Rabi model with a Stark term and a Kerr term: bounds on ⟨σz⟩

A doublet (σz = ±1, σ₊ = σ₋† = |↑⟩⟨↓|) couples to an untruncated oscillator a. In units of a's quantum,
H = a†a + 1.5σz + 0.5σz a†a + 0.2a†²a² + 0.6(a + a†)(σ₊ + σ₋).
Enclose ⟨σz⟩ in the lowest of the states that H connects to |0,↓⟩ (no quanta).

Bounds are rounded outwards (lower ones down, upper ones up), and pivots are rounded down. Widths come from the printed numbers.

aσ₊ annihilates |0,↓⟩, and a†σ₊ and a†σ₋ alternately generate |0,↓⟩, |1,↑⟩, |2,↓⟩, |3,↑⟩, |4,↓⟩, …. In this chain d(n) = ⟨n|H|n⟩ and β(n) = ⟨n−1|H|n⟩², counting sites from 0.
|2j,↓⟩: d(2j) = 2j − 1.5 − 0.5(2j) + 0.2(2j)(2j−1) = 0.8j² + 0.6j − 1.5, β(2j) = 0.36(2j).
|2j+1,↑⟩: d(2j+1) = (2j+1) + 1.5 + 0.5(2j+1) + 0.2(2j+1)(2j) = 0.8j² + 3.4j + 3, β(2j+1) = 0.36(2j+1).
Thus d = −1.5, 3, −0.1, 7.2, 2.9, 13, 7.5, 20.4, … and β = 0, 0.36, 0.72, 1.08, 1.44, 1.8, 2.16, 2.52, ….

The lowest state is a trial state for H + εσz, whose lowest level therefore obeys E(ε) ≤ E(0) + ε⟨σz⟩. So E(0) is needed from above, and E(±ε) from below. The state ψ = (100, −15, 9, −1) has Σψ² = 10307 and Σdψ² = −15000 + 675 − 8.1 + 7.2 = −14325.9, and the links subtract 2(1500√0.36 + 135√0.72 + 9√1.08) ≥ 2047.8, so ⟨H⟩ ≤ (−14325.9 − 2047.8)/10307 ≤ −1.5885. Its own value of σz, (−10000 + 225 − 81 + 1)/10307 ≈ −0.956, is no bound.

For ε = 0.05, d(2j) = 0.8j² + 0.6j − 1.55 and d(2j+1) = 0.8j² + 3.4j + 3.05. For any weight q > 0, a link can lower the energy by at most qψ(n)² + (β/q)ψ(n−1)², by a completed square. So H ≥ diag R, with R(n) = d(n) − q(n) − β(n+1)/q(n+1) and q(0) = 0. The weights q(2j) = 0.64(2j) and q(2j+1) = 2.5(2j+1) give
R(2j) = 0.8j² + 0.6j − 1.55 − 0.64(2j) − 0.144 = 0.8j² − 0.68j − 1.694,
R(2j+1) = 0.8j² + 3.4j + 3.05 − 2.5(2j+1) − 0.5625 = 0.8j² − 1.6j − 0.0125.
Beyond site 3, R(n) ≥ R(5) = −0.0125 ≥ x = −1.6368, so there the pivots of H − x, eliminated inwards by p(n) = d(n) − x − β(n+1)/p(n+1), are at least q(n). From q(4) = 2.56, rounding down:
p(3): 8.8868 − 1.44/2.56 → 8.3243
p(2): 1.4868 − 1.08/8.3243 → 1.357
p(1): 4.6868 − 0.72/1.357 → 4.1562
p(0): 0.0868 − 0.36/4.1562 → 0.0001
All are positive, so E(0.05) ≥ −1.6368.

For ε = −0.05, d(2j) = 0.8j² + 0.6j − 1.45 and d(2j+1) = 0.8j² + 3.4j + 2.95. The same q gives R(2j) = 0.8j² − 0.68j − 1.594 and R(2j+1) = 0.8j² − 1.6j − 0.1125. Beyond site 3, R(n) ≥ R(5) = −0.1125 ≥ x = −1.541, and from q(4) = 2.56:
p(3): 8.691 − 1.44/2.56 → 8.1285
p(2): 1.491 − 1.08/8.1285 → 1.3581
p(1): 4.491 − 0.72/1.3581 → 3.9608
p(0): 0.091 − 0.36/3.9608 → 0.0001
So E(−0.05) ≥ −1.541.

Hence ⟨σz⟩ ≥ (−1.6368 + 1.5885)/0.05 = −0.966 and ⟨σz⟩ ≤ (−1.5885 + 1.541)/0.05 = −0.95. With more digits in the energies:
last site kept | ε | lower | upper | width/range of σz
1 | ±0.1 | −1.07 | −0.84 | 0.12
1 | ±0.01 | −2.04 | 0.13 | 1.1
1 | ±0.001 | −11.8 | 9.9 | 11
3 | ±0.1 | −0.9600 | −0.9545 | 0.0028
3 | ±0.01 | −0.965 | −0.950 | 0.0075
3 | ±0.001 | −1.03 | −0.88 | 0.075
6 | ±0.1 | −0.9593 | −0.9552 | 0.0021
6 | ±0.01 | −0.95756 | −0.95715 | 2.1e-4
6 | ±0.001 | −0.957377 | −0.957335 | 2.1e-5

The curvature −E″(0) ≈ 0.040 adds about 0.040|ε| to the width at small ε, while errors in the energies are divided by |ε|. From the row with last site 6 and ε = ±0.001, −0.957377 ≤ ⟨σz⟩ ≤ −0.957335.